Ground-state bootstrap of a Kerr oscillator with one- and two-photon driving

A bosonic mode a has, with no cut-off on the number of quanta,
  H = 0.25a†³a³ + 0.5a†²a² + 3(a† + a) − 0.25(a†² + a²) − (a†²a + a†a²).
Bound its lowest eigenvalue E₀ on both sides.

Bounds, including derived ones, are rounded outwards (lower ones down, upper ones up). Widths come from the printed numbers.

Means are taken in a ground state, averaged over complex conjugation, so they are real. The equation of motion is
  [a, H] = 0.75a†²a³ + a†a² − 2a†a − a² − 0.5a† + 3
For y(m, n) = ⟨a†ᵐaⁿ⟩, stationarity is the recursion
  0.75(m − n) y(m + 2, n + 2) + 0.25(m − n)(3m + 3n + 1) y(m + 1, n + 1) − (m − 2n) y(m + 1, n) − (2m − n) y(m, n + 1) + 0.5n y(m + 1, n − 1) + 0.25(m − n)(m² + mn + n² − m − n) y(m, n) − 0.5m y(m − 1, n + 1) + n(n − 4) y(m, n − 1) − m(m − 4) y(m − 1, n) + 0.25n(n − 1) y(m, n − 2) − 0.25m(m − 1) y(m − 2, n) = 0
Some of its first cases, as ⟨[O, H]⟩ = 0, are
  O = a: 0.75⟨a†²a³⟩ + ⟨a†a²⟩ − ⟨a²⟩ − 2⟨a†a⟩ − 0.5⟨a⟩ + 3 = 0
  O = a²: 1.5⟨a†²a⁴⟩ + 3.5⟨a†a³⟩ − 2⟨a³⟩ − 4⟨a†a²⟩ + ⟨a²⟩ − ⟨a†a⟩ + 4⟨a⟩ − 0.5 = 0
  O = a†a²: 0.75⟨a†³a⁴⟩ + 2.5⟨a†²a³⟩ − 3⟨a†²a²⟩ + 0.5⟨a³⟩ − 3⟨a²⟩ + 4⟨a†a⟩ − 0.5⟨a⟩ = 0
  O = a³: 2.25⟨a†²a⁵⟩ + 7.5⟨a†a⁴⟩ − 3⟨a⁴⟩ − 6⟨a†a³⟩ + 4.5⟨a³⟩ − 1.5⟨a†a²⟩ + 3⟨a²⟩ − 1.5⟨a⟩ = 0
No operator lowers the ground energy, so ⟨O†[H, O]⟩ ≥ 0:
  O = a: −0.75⟨a†³a³⟩ − ⟨a†²a²⟩ + 3⟨a†a²⟩ + 0.5⟨a²⟩ − 3⟨a⟩ ≥ 0
  O = a†: 0.75⟨a†³a³⟩ + 3.25⟨a†²a²⟩ − 3⟨a†a²⟩ − 0.5⟨a²⟩ + 2⟨a†a⟩ − ⟨a⟩ ≥ 0
  O = a†a: ⟨a†a²⟩ + ⟨a²⟩ − 3⟨a⟩ ≥ 0
  O = a²: −1.5⟨a†⁴a⁴⟩ − 3.5⟨a†³a³⟩ + 6⟨a†²a³⟩ + ⟨a†a³⟩ − ⟨a†²a²⟩ − 4⟨a†a²⟩ + 0.5⟨a²⟩ ≥ 0
  O = a†²: 1.5⟨a†⁴a⁴⟩ + 15.5⟨a†³a³⟩ − 6⟨a†²a³⟩ − ⟨a†a³⟩ + 40⟨a†²a²⟩ − 24⟨a†a²⟩ − 2.5⟨a²⟩ + 25⟨a†a⟩ − 12⟨a⟩ + 2 ≥ 0

For a short certificate, H equals −4.38 + v†Gv, where the positive pivots of G's Gaussian elimination show that it is a sum of squares:
  v = (a†a², a†a, a, a†, 1), G = [0.25, 0, −0.15355, 0, 0.0281; 0, 0.5571, −1.1516, 0.1235, −1.546; −0.15355, −1.1516, 2.50465, −0.25, 3.211; 0, 0.1235, −0.25, 0.03025, −0.3345; 0.0281, −1.546, 3.211, −0.3345, 4.34975], pivots ≈ 0.25, 0.56, 0.030, 0.0019, 0.018
So E₀ ≥ −4.38.

By themselves, squares O†O with O above degree 3 add nothing, since their leading terms can't cancel. They count in the rows that impose both ⟨O†O⟩ ≥ 0 and ⟨O†[H, O]⟩ ≥ 0. The table has the least and greatest ⟨H⟩ that the constraints allow, for all O up to a degree, from exactly checked semidefinite duals. The width between them is relative to 0.376, the best upper bound's gain over the best coherent state, whose energy is about −3.888.

constraints | free moments | lower | upper | width | seconds
squares only | 15 | −4.26439947 | none | — | 0.02
both, degree 3 | 17 | −4.26439936 | −4.2580 | 0.017 | 0.08
both, degree 4 | 22 | −4.264399053 | −4.264399052 | 2.7×10⁻⁹ | 0.1

A trial state with 70 oscillator states gives E₀ ≤ −4.264399052.

With ⟨H⟩ at most the trial state's energy, the constraints bound other means, beside uncertified values.

mean of | certified at degree 4 | an optimum with squares only
a†a | [0.97324, 0.97325] | 0.97
a†²a² | [0.54977, 0.54978] | 0.55
a† + a | [−1.88642, −1.88641] | −1.89
a†² + a² | [1.25073, 1.25074] | 1.25

The best coherent state, rounded to a = −0.9, gives E₀ ≤ −3.886. On the Fock states |0⟩, |1⟩, |2⟩, |3⟩, |4⟩,
  H = [0, 3, −0.25√2, 0, 0; 3, 0, 2√2, −0.25√6, 0; −0.25√2, 2√2, 1, √3, −0.5√3; 0, −0.25√6, √3, 4.5, 0; 0, 0, −0.5√3, 0, 12],
and the vector (−0.76, 1, −0.66, 0.2, −0.04) gives E₀ ≤ −4.26384. The ratio ⟨a†²a²⟩/⟨a†a⟩² is in [0.5804, 0.5805], so the number distribution is narrower than Poisson's. The variance of a + a† is in [0.6386, 0.6387], below the vacuum's 1.